Consistent marginals for the spin-½ XYZ two-sublattice chain with a staggered field along x

Each cell n ∈ ℤ has spins aₙ and bₙ of length ½ (ħ = 1), and

H = Σₙ [−aˣₙbˣₙ − bˣₙaˣₙ₊₁ − 0.5 (aʸₙbʸₙ + bʸₙaʸₙ₊₁ + bˣₙ) − 0.4 (aᶻₙbᶻₙ + bᶻₙaᶻₙ₊₁) + 0.5 aˣₙ].

Bound the ground-state energy per cell, e, by requiring a cluster's density matrix to look translation invariant.

Gaps and percentages come from the printed, rounded numbers, unless stated otherwise.

On the consecutive sites a₁, b₁, a₂, b₂, a₃ (written a₁…a₃), sharing each term equally among its copies gives

K = −(1/2) (aˣ₁bˣ₁ + aˣ₂bˣ₂ + bˣ₁aˣ₂ + bˣ₂aˣ₃) − (1/4) (aʸ₁bʸ₁ + aʸ₂bʸ₂ + bʸ₁aʸ₂ + bʸ₂aʸ₃ + bˣ₁ + bˣ₂) − (1/5) (aᶻ₁bᶻ₁ + aᶻ₂bᶻ₂ + bᶻ₁aᶻ₂ + bᶻ₂aᶻ₃) + (1/6) (aˣ₁ + aˣ₂ + aˣ₃),

whose translates add up to H. The lowest of the 32 levels of K is −0.5031303. So e ≥ −0.50314 (bounds are verified and rounded outwards). Averaged over translations, the true state has the same reduced density matrix (marginal) on a₁b₁a₂ and a₂b₂a₃, and minimizing ⟨K⟩ under that condition raises the bound to −0.50164. To see what matters, each row below requires one more operator to have the same mean on all its copies in the cluster. Each was picked for its gain and simplicity, from up to 13 tried at that step. Any last rows that gained almost nothing are left out.

operator | copies' means in the previous optimal density matrix | e ≥ | part of the full gain so far | lost if only this row is dropped (from unrounded values)
aᶻₙbᶻₙ | −0.042, −0.020 | −0.50289 | 17% | 10%
bᶻₙaᶻₙ₊₁ | −0.020, −0.042 | −0.50264 | 33% | 10%
aˣₙ | −0.497, −0.493, −0.497 | −0.50232 | 55% | 35%
aᶻₙbᶻₙaˣₙ₊₁ | 0.009, 0.006 | −0.50223 | 61% | 10%
aˣₙbᶻₙaᶻₙ₊₁ | 0.004, 0.008 | −0.50208 | 71% | 10%

The multipliers of these conditions add terms that cancel between translates. Rounded, they give the certificate

K′ = −0.5 aˣ₁bˣ₁ − 0.5 aˣ₂bˣ₂ − 0.5 bˣ₁aˣ₂ − 0.5 bˣ₂aˣ₃ − 0.25 aʸ₁bʸ₁ − 0.25 aʸ₂bʸ₂ − 0.25 bʸ₁aʸ₂ − 0.25 bʸ₂aʸ₃ − 0.22 aᶻ₁bᶻ₁ − 0.18 aᶻ₂bᶻ₂ − 0.18 bᶻ₁aᶻ₂ − 0.22 bᶻ₂aᶻ₃ + 0.04 aˣ₁ + 0.42 aˣ₂ + 0.04 aˣ₃ − 0.25 bˣ₁ − 0.25 bˣ₂ + 0.06 aᶻ₁bᶻ₁aˣ₂ − 0.06 aᶻ₂bᶻ₂aˣ₃ − 0.06 aˣ₁bᶻ₁aᶻ₂ + 0.06 aˣ₂bᶻ₂aᶻ₃.

The lowest of the 32 levels of K′ is −0.50214. So e ≥ −0.50214. The last row's −0.50208 uses the multipliers before rounding, and the full −0.50164 uses all the conditions, in separate certificates.

Matrix-product states of bond dimension χ give e ≤ −0.501460 (χ = 2) and −0.501462 (χ = 4 to 32). The best product state found has −0.500000, so the correlation energy is about 0.001462. The table's three lower bounds impose no condition, equal means for the terms of H, and equal marginals. The gap from the third to −0.501462 is given relative to the correlation energy.

best cluster tried of each length | states | no condition | terms of H | marginals | gap | time
a₁b₁a₂ | 8 | −0.5066 | −0.5066 | −0.5066 | 351% | 0.02 s
a₁…b₂ | 16 | −0.541 | −0.5034 | −0.5034 | 133% | 0.03 s
a₁…a₃ | 32 | −0.50314 | −0.50194 | −0.50164 | 12% | 0.04 s
a₁…b₃ | 64 | −0.529 | −0.50177 | −0.50160 | 9.4% | 0.07 s
a₁…a₄ | 128 | −0.50242 | −0.50165 | −0.501475 | 0.89% | 0.5 s
a₁…b₄ | 256 | −0.522 | −0.50160 | −0.501475 | 0.89% | 4 s

Hence −0.501475 ≤ e ≤ −0.501462. The lower bound comes from the marginals on a₁…b₄, by a separate certificate that is not printed. On a₁…b₄, operators outside H close 91% of the gap left at −0.50160.

uncertified mean (a selection) | optimum on 5 spins | on 8 | trial state
aˣₙbˣₙ | 0.248 | 0.249 | 0.249
bˣₙaˣₙ₊₁ | 0.248 | 0.249 | 0.249
aʸₙbʸₙ | 0.017 | 0.015 | 0.015
bʸₙaʸₙ₊₁ | 0.017 | 0.015 | 0.015
aᶻₙbᶻₙ | −0.016 | −0.015 | −0.014
bᶻₙaᶻₙ₊₁ | −0.016 | −0.015 | −0.014
aˣₙ | −0.211 | −0.0002 | 0.498
bˣₙ | −0.210 | 0.0002 | 0.498

The optimum has entropy 0.87 bits on a₁…a₃ but 0.90 on a₁b₁a₂, a drop that no translation-invariant state can have. On a₁…b₄ the drop is 1.0 bits.

With coefficient g on O = −aˣₙ + bˣₙ, equal marginals within a₁…a₄ and freshly optimized trial states with χ ≤ 16 give:

g | e ≥ | e ≤ | product state | gap | ⟨O⟩ at the optimum | in the trial state
−0.25 | −0.501420 | −0.501410 | −0.500000 | 0.71% | 0.0001 | 0.0001
−0.5 | −0.501475 | −0.501462 | −0.500000 | 0.89% | 0.0004 | 0.0004
−0.75 | −0.501788 | −0.501713 | −0.500000 | 4.4% | 0.004 | 0.003
−1 | −0.58964 | −0.58911 | −0.58333 | 9.2% | 0.833 | 0.844
−1.5 | −1.048694 | −1.048690 | −1.000000 | 0.0082% | 0.955 | 0.955